The C1–C3 π bond order in fumaronitrile from energy bounds alone

Fumaronitrile, C₄H₂N₂, is the planar all-trans zigzag CH(CN)–CH(CN), numbered 1 to 2 in that order, with C3–N4 on C1 and C5–N6 on C2. Its chain bonds lie in the yz plane at ±30° to +y, with the even atoms towards +z, and all its angles are 120° (180° at a triple bond), with the zigzag continued by the CN on C1 and the CN on C2. Its bonds, and their symmetric copies, are C1–C2 = 1.35, C1–C3 = 1.43, C3–N4 = 1.16 and C–H = 1.09 Å. Ĥ is the Coulomb Hamiltonian of 6 π electrons (34 more are frozen) in 6 orbitals: π₁² π₂² π₃² of Hartree–Fock (RHF) in cc-pVDZ, and the 3 virtual π combinations closest to the STO-3G space. Its rounded integrals define a finite-basis problem, not the continuum one. Energies are in mEh, with totals counted from E(RHF) = −261.513 Eh. The Fock levels are π₁ −565 (20% each on C1 and C2), π₂ −516 (25% each on C3 and C5), π₃ −410 (27% each on C1 and C2), π₄ 104 (30% each on C1 and C2), π₅ 324 (27% each on C3 and C5) and π₆ 399 (20% each on C3 and C5). Percentages are uncertified weights of orbitals on atoms and, below, of vectors in excitations i → a of the RHF determinant (only the largest are listed).

ψ is the lowest of 92 ¹Ag states (in C₂h), and A is the C1–C3 π bond order, ½(u†v + v†u) summed over spin, for their atomic p_x orbitals u and v, averaged over its C₂h images. Operators are projected on these states. Atomic orbitals are the valence STO-3G functions, projected on the active orbitals and Löwdin-orthogonalized. Enclose ⟨A⟩ in ψ from the concavity of the lowest energy of Ĥ + λA, using a sharp floor under the second level and these trial states, found anew at each λ in fixed orbitals: configuration interaction truncated by excitation rank. Bounds are rounded outwards. Widths are taken from the printed bounds; other table entries, intermediate steps and diagnostics use unrounded values.

As exceptions, the worked example's bounds on ⟨A⟩, its δ, each λ* and ratios quoted in the text come from the printed numbers. The Ritz bound U is rounded up, and Temple's L down.

Shell by shell, RHF gives 2×0.1949 (π₁) + 2×0.0588 (π₂) − 2×0.1124 (π₃) ≈ 0.283. A's spectrum lies between A₋ = −1 and A₊ = 1. With ψ as a trial state, the lowest ¹Ag level of Ĥ + λ(A − 0.28) obeys E₀(λ) ≤ E₀(0) + λ(⟨A⟩ − 0.28). So ⟨A⟩ is enclosed by a Ritz bound U ≥ E₀(0) and Temple's L = E − σ²/(β − E) ≤ E₀(±λ), where E and σ are a trial state's mean energy and spread. β is the second level (at λ = 0, 34% π₂ → π₄) rounded down, and is proved by an untimed Cholesky factorization after lifting the lowest state. λ is in mEh.

CISDT (62 functions) has U = −76.7. At λ = 200, L = −88.55 − 85.922²/(316 + 88.55) > −106.9, so ⟨A⟩ ≥ 0.28 + (−106.9 + 76.7)/200 ≈ 0.12. At λ = −200, L = −87.23 − 83.885²/(205 + 87.23) ≈ −111.4, so ⟨A⟩ ≤ 0.28 + (−76.7 + 111.4)/200 ≈ 0.46.
λ | E | σ | β | L | ⟨A⟩
−1000 | −371.5 | 146 | −88 | −447.1 | ≤ 0.66
−500 | −150.4 | 94.7 | 90 | −187.7 | ≤ 0.51
−200 | −87.2 | 83.9 | 205 | −111.4 | ≤ 0.46
−100 | −79.0 | 83.5 | 240 | −100.9 | ≤ 0.53
−50 | −77.2 | 83.6 | 256 | −98.2 | ≤ 0.71
0 | −76.7 | 83.9 | 271 | −97.0 | –
50 | −77.7 | 84.3 | 285 | −97.4 | ≥ −0.14
100 | −80.0 | 84.8 | 297 | −99.2 | ≥ 0.05
200 | −88.6 | 85.9 | 316 | −106.9 | ≥ 0.12
500 | −143.0 | 90.1 | 334 | −160.1 | ≥ 0.11
1000 | −323.8 | 111 | 46 | −357.2 | ≥ −0.01

Summed over excited states, the uncertified curvature −E₀″(0) is χ = 2×0.251²/353 (34% π₂ → π₄) + 2×0.172²/579 (47% π₃ → π₅) + 2×0.0994²/703 (25% π₁ π₃ → π₄²) + 2×0.0981²/779 (27% π₂ → π₆) + … ≈ 0.000563. If the uncertainty δ = U − L(0) = 20.3 and χ stayed constant, ±λ would give a width of 2δ/λ + χλ, which is least, 0.30, at λ* = √(40.6/0.000563) ≈ 270. Of the actual 0.34, rounding aside, about 52% comes from the errors of L, 35% from curvature and the rest from the error of U.

For each trial space, trying round λ in a range set by λ*, the excitation gap and A's spread, and with the width in units of 0.00887, the distance from RHF's 0.28259 to the uncertified true 0.27372:
trial | dimension | ms each | δ | λ* | best λ tried | lower | upper | width
RHF | 1 | <0.1 | 250 | 940 | 500, −200 | −0.3 | A₊ | 150
CISD | 30 | 0.3 | 21 | 270 | ±200 | 0.11 | 0.47 | 41
CISDT | 62 | 0.5 | 20 | 270 | ±200 | 0.12 | 0.46 | 38
CISDTQ | 87 | 0.6 | 0.52 | 43 | ±50 | 0.249 | 0.299 | 5.6
CISDTQ5 | 91 | 0.6 | 0.44 | 40 | ±50 | 0.251 | 0.297 | 5.2

From CISDT to CISDTQ5, δ shrinks 45-fold and the width 7.4-fold. Every interval contains the RHF value, 0.2826, so the direction of the correlation shift is not decided. Of the uncertified shift, −0.00887, changes of occupation (chiefly π₁ −0.050, π₂ −0.057, π₃ −0.093, π₄ +0.103 and π₅ +0.054) supply −0.00188. The other −0.00699 is off-diagonal, A_pq times the density matrix, with its largest term from π₃–π₅ (2×0.152×(−0.0179) ≈ −0.0054).

Varying C1–C3, with new orbitals, CISDTQ5 gives:
C1–C3 | RHF value | β − U | δ | λ | lower | upper
1.30 Å | 0.3553 | 311 | 0.42 | ±50 | 0.333 | 0.382
1.43 Å | 0.2826 | 352 | 0.44 | ±50 | 0.251 | 0.297
1.60 Å | 0.2089 | 396 | 0.45 | ±50 | 0.174 | 0.219
1.70 Å | 0.1746 | 415 | 0.46 | ±50 | 0.141 | 0.184

So ⟨A⟩ falls at each step up to 1.60 Å.